Freezing one spin at a time: a lower bound for a seven-site cluster with seven bonds in the attractive Hubbard model

The seven sites have one orbital each, and the seven bonds are 1–2, 4–5, 1–3, 1–4, 1–5, 1–6 and 1–7. The Hamiltonian is H = −t Σ hᵢⱼ + U Σ nᵢ↑nᵢ↓, where hᵢⱼ = Σσ (c†ᵢσ cⱼσ + h.c.) hops along a bond. Here t = 1 and U = −2, so energies are in units of t.

We bound E₀, the lowest energy of this finite lattice model with six electrons, from below using only 7×7 matrices.

Bounds are rounded outwards (lower ones down, upper ones up), unless marked “about”. Gaps and percentages come from the printed numbers.

The one-electron levels are −2.681, −0.642, 0 (three times), 1 and 2.323, so six free electrons leave an open shell, with two in the three orbitals at 0. Minimizing the one-body part and the interaction separately gives about −12.65. From above, the best determinant found gives −10.1906 and a Lanczos vector of spin 0 over 1225 determinants gives E₀ ≤ −10.6583, a correlation energy of 0.4677.

Every multiplet has a state with three electrons of each spin. Write H = H↑ + H↓, where H↑ has the up spins' one-body terms and half of the interaction. The down electrons don't move in H↑ (a Falicov–Kimball model), so its minimum is found by freezing them on three sites, lowering those by 1, and filling the lowest three levels. H↓ has the same minimum. There are 35 patterns, in 6 symmetry classes, and all were bounded in interval arithmetic in <0.01 s. A bond is cut if just one of its ends holds a frozen electron.

frozen on | equivalent patterns | bonds cut | moving electrons there | energy ≥
{2, 3, 4} | 12 | 4 | 2.24 | −5.3481
{1, 2, 4} | 8 | 5 | 2.20 | −5.3397
{1, 2, 3} | 6 | 4 | 2.21 | −5.3235
{2, 4, 5} | 4 | 3 | 1.88 | −5.1741
{2, 3, 6} | 4 | 3 | not unique | −4.9309
{1, 4, 5} | 1 | 4 | not unique | −4.7785

With {2, 3, 4} frozen, the filled levels are −3.025, −1.323 and −1, and the next is −0.391. Before rounding, the filled levels add up to the table's first energy, so E₀ ≥ 2×(−5.3481) = −10.6962. That closes 98% of the distance from −12.65 to the upper bound and leaves 8.1% of the correlation energy.

Nothing yet makes the frozen and the moving electrons share one density, as the two spins do at Sᶻ = 0 in any multiplet. Adding Σ wᵢ(nᵢ↑ − nᵢ↓) to H↑ and subtracting it from H↓ leaves H unchanged, and keeps the halves mirror images. A moving electron now pays wᵢ and a frozen one −wᵢ. The table gives mean densities per spin and site for the pattern above, each rounded on its own, and tuned values of w, with w₁ = 0.

equivalent sites | frozen | moving | trial state | w
1 | 0 | 0.40 | 0.47 | 0
2, 3, 6, 7 | 1/2 | 0.43 | 0.41 | −0.01
4, 5 | 1/2 | 0.43 | 0.44 | −0.03

lowest patterns now | bonds cut | filled levels' sum ≥ | Σw over the pattern | energy ≥
{1, 2, 4} | 5 | −5.3827 | −0.04 | −5.3427
{1, 2, 3} | 4 | −5.3622 | −0.02 | −5.3422
{2, 3, 4} | 4 | −5.3915 | −0.05 | −5.3415
{2, 4, 5} | 3 | −5.2183 | −0.07 | −5.1483
{2, 3, 6} | 3 | −4.9732 | −0.03 | −4.9432
{1, 4, 5} | 4 | −4.8415 | −0.06 | −4.7815

So E₀ ≥ 2×(−5.3427) = −10.6854, and the gap shrinks by 28%, to 5.8% of the correlation energy. For other U and electron numbers N the same steps give:

U | N | a lowest pattern at w = 0 | bonds cut | E₀ ≥ | with tuned w | E₀ ≤ (determinant)
−4 | 6 | {2, 3, 4} | 4 | −15.450 | −15.427 | −14.433
0.5 | 6 | {2, 3, 4} | 4 | −6.303 | −6.239 | −6.151
2 | 6 | {2, 3, 4} | 4 | −5.599 | −5.364 | −5.028
4 | 6 | {2, 3, 4} | 4 | −5.067 | −4.771 | −4.008
8 | 6 | {2, 3, 4} | 4 | −4.524 | −4.142 | −3.060
16 | 6 | {2, 3, 4} | 4 | −4.086 | −3.658 | −2.564
−2 | 2 | {1} | 6 | −6.355 | −6.021 | −5.940
−2 | 4 | {1, 4} | 6 | −8.855 | −8.593 | −8.190
−2 | 8 | {2, 3, 4, 6} | 5 | −12.905 | −12.750 | −12.385
−2 | 10 | {2, 3, 4, 6, 7} | 6 | −15.081 | −14.799 | −14.573
−2 | 12 | {2, 3, 4, 5, 6, 7} | 6 | −15.791 | −15.435 | −15.371